A waveguide of width 5 with two bulges

x | 0 | 4 | 6 | 8 | 12 | 16
ceiling | 5 | 7 | 8 | 5 | 7 | 7
floor | 0 | 1 | 2 | 0 | 1 | 2

Two hard walls run straight between these heights, and level beyond them. Bound the eigenvalues λₙ of −∇² below the continuum.

Bounds are rounded outwards (lower ones down, upper ones up), and all levels with the potential V are rounded down. Gaps and percentages come from the printed numbers, and those over 300% keep two significant digits.

The continuum's edge is π²/25 = 0.3947842. A cross-section of width w costs at least V = π²/w², so the lowest level of −f″ + Vf is a lower bound. Trial states f(x) times the local transverse ground state instead see W = V + (π²(a² + ab + b²)/3 + (a − b)²/4)/w², where a and b are the floor's and ceiling's slopes. So every level of −f″ + Wf is an upper bound (Born–Huang).

x | w | a, b | Ww²
0 to 4 | 5 to 6 | 1/4, 1/2 | 55π²/48 + 1/64 = 11.32
4 to 6 | 6 | 1/2, 1/2 | 5π²/4 = 12.34
6 to 8 | 6 to 5 | −1, −3/2 | 31π²/12 + 1/16 = 25.56
8 to 12 | 5 to 6 | 1/4, 1/2 | 55π²/48 + 1/64 = 11.32
12 to 16 | 6 to 5 | 1/4, 0 | 49π²/48 + 1/64 = 10.09

At the energy edge − κ², the solution that decays on the left starts with f′/f = κ. By Sturm, a level lies lower exactly if f has a node or ends with f′/f < −κ. In unit steps, integrate with each step's least V at κ = 0.28, and with its largest W at κ = 0. The integration carries unrounded values.

to x | w there | least V | f′/f | largest W | f′/f
1 | 21/4 | 0.358 | 0.252 | 0.453 | 0.057
2 | 11/2 | 0.326 | 0.209 | 0.411 | 0.069
3 | 23/4 | 0.299 | 0.158 | 0.374 | 0.045
4 | 6 | 0.274 | 0.099 | 0.343 | −0.007
5 | 6 | 0.274 | 0.051 | 0.343 | −0.061
6 | 6 | 0.274 | 0.008 | 0.343 | −0.121
7 | 11/2 | 0.274 | −0.035 | 0.845 | 0.304
8 | 5 | 0.326 | −0.026 | 1.022 | 0.659
9 | 21/4 | 0.358 | 0.016 | 0.453 | 0.435
10 | 11/2 | 0.326 | 0.025 | 0.411 | 0.315
11 | 23/4 | 0.299 | 0.007 | 0.374 | 0.223
12 | 6 | 0.274 | −0.035 | 0.343 | 0.139
13 | 23/4 | 0.274 | −0.081 | 0.305 | 0.041
14 | 11/2 | 0.299 | −0.108 | 0.334 | −0.021
15 | 21/4 | 0.326 | −0.110 | 0.366 | −0.051
16 | 5 | 0.358 | −0.077 | 0.404 | −0.045

The first ends above −0.28 with no node, so no level is below 0.3163. The second ends below 0, so a level lies below the edge. These and finer steps give these levels, where with V only the first is a bound:

step | levels with V | with W
1 | 0.3207, 0.3728 | 0.39350
1/4 | 0.3303, 0.3791 | 0.38786
1/32 | 0.3332, 0.3809 | 0.38583

Cutting off a lead 1.5 widths down with a Robin wall of coefficient κ leaves a tail that costs at least its threshold minus κ². So λₙ is at least the smaller of that and the cut region's n-th level, which finite elements bound by Lehmann–Goerisch. The same functions, with tails that decay at the rate κ, give upper bounds. Binding is the edge minus the upper bound.

n | κ | lower | upper | binding/edge | gap/binding
1 | 0.1286 | 0.378222 | 0.378237 | 4.19% | 0.091%

Neumann cuts at x = 0 and 16 leave level 2 at or above 0.3953, so exactly one level lies below the edge. Of the binding energy of λ₁, in steps of 1/32, V gives 370%, and W gives 54%. The stepped V also has one spurious level.